One electron on the bare nuclei of C₃H₃NO (SMILES C#CC(N)=O)

The 8 nuclei of C₃H₃NO are fixed by this idealized Z-matrix, in bohr and degrees:
C1
C2 C1 2.25
C3 C2 2.75 C1 180
N4 C3 2.55 C2 116
O5 C3 2.3 C2 121 N4 180
H6 C1 2 C2 180
H7 N4 1.9 C3 122 C2 0
H8 N4 1.9 C3 118 C2 180
One nonrelativistic electron in ℝ³ has H = −½Δ − Σ Zᵢ/rᵢ in atomic units. We enclose the deepest levels of this ion, C₃H₃NO³⁵⁺.

Bounds are rounded outwards (lower ones down, upper ones up). Percentages come from the printed numbers.

Near a nucleus Z, the other 7 attract by Φ + U₁ + U₂ + …, where the multipole Uₗ has the angular mean square (Mₗrˡ)²/(2l+1), so M₁ is the field. Its 1s level should be near e = −Z²/2 − Φ. Distances are shown rounded, but all sums use them unrounded.
C1: Φ = 6/2.25 + 6/5 + 7/6.53 + 8/6.49 + 1/2 + 1/6.43 + 1/8.36 ≈ 6.946, so e ≈ −24.946. The fields, 1.2 from C2, 0.25 from H6, 0.24 from C3, 0.19 from O5 and 3 more, combine to M₁ = 1.54; M₂ = 0.749 and M₃ = 0.187.
C2: Φ = 6/2.25 + 6/2.75 + 7/4.50 + 8/4.40 + 1/4.25 + 1/4.84 + 1/6.23 ≈ 8.826, so e ≈ −26.826. The fields, 1.2 from C1, 0.79 from C3, 0.41 from O5, 0.35 from N4 and 3 more, combine to M₁ = 0.272; M₂ = 0.945 and M₃ = 0.119.
C3: Φ = 6/5 + 6/2.75 + 7/2.55 + 8/2.3 + 1/7 + 1/3.90 + 1/3.83 ≈ 10.265, so e ≈ −28.265. The fields, 1.5 from O5, 1.1 from N4, 0.79 from C2, 0.24 from C1 and 3 more, combine to M₁ = 0.336; M₂ = 0.782 and M₃ = 0.456.
N4: Φ = 6/6.53 + 6/4.50 + 6/2.55 + 8/4.26 + 1/8.44 + 2×1/1.9 ≈ 7.653, so e ≈ −32.153. The fields, 0.92 from C3, 0.44 from O5, 0.30 from C2, 0.28 from H7 and 3 more, combine to M₁ = 1.40; M₂ = 0.498 and M₃ = 0.240.
O5: Φ = 6/6.49 + 6/4.40 + 6/2.3 + 7/4.26 + 1/8.42 + 1/5.97 + 1/4.70 ≈ 7.037, so e ≈ −39.037. The fields, 1.1 from C3, 0.39 from N4, 0.31 from C2, 0.14 from C1 and 3 more, combine to M₁ = 1.90; M₂ = 0.604 and M₃ = 0.225.

Cutting space into disjoint balls and their exterior, with Neumann conditions, lowers every level. For a nucleus alone in a ball of radius d, the slopes of hydrogen's regular s and p solutions at Zd give floors, in units of Z²: O (d = 1) has its first two levels above −0.501×64 and −0.159×64; N (d = 0.8) has its first two levels above −0.503×49 and −0.181×49; C (d = 0.8) has its first two levels above −0.509×36 and −0.193×36; H (d = 0.6) has no level under −2.557. In C3's ball the others attract by at most Σ Z/(distance − 0.8) ≈ 6/4.2 + 6/1.95 + 7/1.75 + 8/1.5 + 1/6.2 + 1/3.10 + 1/3.03, which rounds up to 14.7. The exterior's potential is harmonic, so it is lowest on some ball's surface. For each ball, here are that attraction, the floors under its first two levels, and the floor under the potential on its surface.
ball | others | first | second | surface
C1 | 9.4 | −27.8 | −16.4 | −16.9
C2 | 12.1 | −30.5 | −19.1 | −19.6
C3 | 14.7 | −33.1 | −21.7 | −22.2
N4 | 10.4 | −35.1 | −19.3 | −19.2
O5 | 10.3 | −42.4 | −20.5 | −18.3
H7 (the worst H) | 11.7 | −14.3 | – | −13.4
So at most 5 levels lie under ρ = −22.2, set by C3's surface, and the ground energy is at least −42.4, against −648 for the united atom.

With that count, Temple's lower bound lies about σ²/(−22.2 − e) under the energy of a trial function with variance σ². A plain 1s has σ² ≈ M₁²/Z² + 9M₂²/2Z⁴ + 45M₃²/Z⁶. The factor 1 + Σ Uₗ(1/(lZ²) + r/((l+1)Z)), over l ≤ L, cancels those multipoles and gains about 9M₁²/4Z⁴ + 15M₂²/2Z⁶ + 525M₃²/8Z⁸.
C1: σ² ≈ 1.54²/36 + 0.749²/288 + 0.187²/1037 ≈ 0.068, and with every remainder bounded it is at most 0.069, costing 0.069/2.75 = 0.025. Polarizing gains 0.0041 + 9.0×10⁻⁵ + 1.4×10⁻⁶, and leaves σ² ≤ 0.0030, 0.00031, 0.00024 for L = 1, 2, 3.
C2: σ² ≈ 0.272²/36 + 0.945²/288 + 0.119²/1037 ≈ 0.0052, and with every remainder bounded it is at most 0.0053, costing 0.0053/4.63 = 0.0011. Polarizing gains 0.00013 + 0.00014 + 5.5×10⁻⁷, and leaves σ² ≤ 0.0033, 4.0×10⁻⁵, 2.9×10⁻⁵ for L = 1, 2, 3.
C3: σ² ≈ 0.336²/36 + 0.782²/288 + 0.456²/1037 ≈ 0.0055, and with every remainder bounded it is at most 0.0057, costing 0.0057/6.07 = 0.00094. Polarizing gains 0.00020 + 9.8×10⁻⁵ + 8.1×10⁻⁶, and leaves σ² ≤ 0.0025, 0.00028, 3.2×10⁻⁵ for L = 1, 2, 3.
N4: σ² ≈ 1.40²/49 + 0.498²/534 + 0.240²/2614 ≈ 0.040, and with every remainder bounded it is at most 0.041, costing 0.041/9.95 = 0.0041. Polarizing gains 0.0018 + 1.6×10⁻⁵ + 6.6×10⁻⁷, and leaves σ² ≤ 0.00067, 6.4×10⁻⁵, 3.5×10⁻⁵ for L = 1, 2, 3.
O5: σ² ≈ 1.90²/64 + 0.604²/910 + 0.225²/5825 ≈ 0.057, and with every remainder bounded it is at most 0.057, costing 0.057/16.8 = 0.0034. Polarizing gains 0.0020 + 1.0×10⁻⁵ + 2.0×10⁻⁷, and leaves σ² ≤ 0.00059, 4.6×10⁻⁵, 3.3×10⁻⁵ for L = 1, 2, 3.

Lehmann's method treats the 5 functions together: if (H−λ)(H−ρ) is negative on the span of m of them, m levels lie between λ and ρ. Terms between sites are bounded by Cauchy–Schwarz. This and Ritz's upper bounds take 0.5 s of interval arithmetic. The table has each level's enclosure without polarization, its widths before rounding as L grows, and the best enclosure.
level | near | L=0 | widths at L=1, 2, 3 | best | width/Φ
1 | O5 | [−39.0404, −39.0369] | 3×10⁻⁵, 2×10⁻⁶, 2×10⁻⁶ | [−39.038998, −39.038996] | 3×10⁻⁵%
2 | N4 | [−32.1574, −32.1532] | 7×10⁻⁵, 6×10⁻⁶, 3×10⁻⁶ | [−32.155141, −32.155137] | 5×10⁻⁵%
3 | C3 | [−28.26623, −28.26528] | 0.0004, 5×10⁻⁵, 7×10⁻⁶ | [−28.265602, −28.265594] | 8×10⁻⁵%
4 | C2 | [−26.8269, −26.8257] | 0.0007, 1×10⁻⁵, 8×10⁻⁶ | [−26.825996, −26.825986] | 0.0001%
5 | C1 | [−24.971, −24.945] | 0.001, 0.0001, 9×10⁻⁵ | [−24.95011, −24.95001] | 0.001%

The C levels spread over at least 3.31, from C3 up to C1. To more digits C1's e is in [−24.9457408, −24.9457407], so level 5 lies between 0.00426 and 0.00437 below it. The balls' −42.4 was 8.6% too low.